Two bosons in a lattice of five wells, in one dimension

Two bosons (ħ = m = 1) move in the continuum between hard walls at x = ±5, in the potential v(x) = −cos(πx). They have the softened dipolar repulsion w(r) = 1/(r² + 0.5625)^(3/2). E is the lowest level, and E′ the second level.

Bounds, including those on one-particle levels and Onsager's cost, are rounded outwards (lower ones down, upper ones up). Gaps come from the printed numbers.

The lowest one-particle levels are:
orbital | free wavenumber | energy to first order in v | certified at least
1 | (1/10)π | 0.0493 + 0 | −0.0542
2 | (1/5)π | 0.1974 + 0 | 0.0801
3 | (3/10)π | 0.4441 + 0 | 0.2943
4 | (2/5)π | 0.7896 + 0 | 0.5540
5 | (1/2)π | 1.2337 − 0.5000 | 0.7096
Dropping w gives E ≥ −2 × 0.0542 = −0.1084.

Onsager: w is positive definite, so the two particles with countercharges 0.3 and 0.3 at −2 and 2 have energy ≥ 0, self-terms included. In place of their repulsion, v gains 0.3w(|x + 2|) + 0.3w(|x − 2|), at a cost of ½(2 + 0.3² + 0.3²)w(0) + 0.09w(4) ≤ 2.586. The new levels give E ≥ 2 × 0.171 − 2.586 = −2.244, worse than dropping w.

A preliminary trial state gives E ≤ 0.06. Bazley's inequality w ≥ P[P(w + c)⁻¹P]⁻¹P − c holds for any projection P and shift c > 0. If P keeps the orbital products with energy under the cutoff 0.06 + c, all others stay at or above 0.06, and a finite matrix gives the bound. For the orbitals (1,1) alone, ⟨w⟩ ≈ 0.511 would become 1/3.379 − 0.15 ≈ 0.146 at c = 0.15. The cutoff 0.21 keeps (1,1), (1,2) and (2,2), where 1/(w + 0.15) ≈ [[3.379, 0, −1.376], [0, 2.746, 0], [−1.376, 0, 4.025]]. From unrounded entries and orbital energies, H becomes [[0.086, 0, 0.118], [0, 0.240, 0], [0.118, 0, 0.299]], which gives 0.033. The final trial state's main configurations in the first eight orbitals have these uncertified weights.
orbitals | energy | in that matrix's lowest state | in the final trial state
(1,1) | −2 × 0.0542 = −0.1084 | 0.8359 | 0.6334
(2,2) | 2 × 0.0801 = 0.1602 | 0.1641 | 0.2477
(1,3) | −0.0542 + 0.2943 = 0.2401 | left out | 0.1068
(3,3) | 2 × 0.2943 = 0.5886 | left out | 0.0066
(2,4) | 0.0801 + 0.5540 = 0.6341 | left out | 0.0035
(3,5) | 0.2943 + 0.7096 = 1.0039 | left out | 0.0009
(4,4) | 2 × 0.5540 = 1.1080 | left out | 0.0005
all others | – | under 0.0005 | 0.0006

Rayleigh–Ritz gives upper bounds, and gaps are relative to w's effect, 0.167.
c | cutoff | states | lower | upper | gap | time
0.15 | 0.21 | 3 | 0.03 | 0.20 | 102% | 20 ms
0.7 | 0.76 | 9 | 0.0553 | 0.0618 | 3.9% | 20 ms
3 | 3.06 | 23 | 0.05823 | 0.05912 | 0.53% | 20 ms
10 | 10.06 | 79 | 0.058490 | 0.058509 | 0.011% | 30 ms
At the fixed cutoff 3.06, c = 0.15 gives 0.05473, c = 1.5 gives 0.05765, c = 3 gives 0.05823 and c = 3.3 gives only the omitted states' 3.06 − 3.3 = −0.24. Altogether 0.058490 ≤ E ≤ 0.058509.

The same method encloses the other states.
state | bound without w | main orbitals and weight | lower | upper | minus E
second level | 0.0259 | (1,2), 61% | 0.2885615 | 0.2885628 | [0.2300525, 0.2300728]
third level | 0.1602 | (2,2), 38% | 0.4094450 | 0.4094467 | [0.3509360, 0.3509567]

Other repulsions give:
w | E | E′ − E
0.1/(r² + 0.5625)^(3/2) | [−0.06437, −0.06436] | [0.14964, 0.14966]
0.25/(r² + 0.5625)^(3/2) | [−0.02026, −0.02025] | [0.17186, 0.17188]
0.5/(r² + 0.5625)^(3/2) | [0.02036, 0.02037] | [0.19982, 0.19984]
1.5/(r² + 0.5625)^(3/2) | [0.07989, 0.07990] | [0.24624, 0.24626]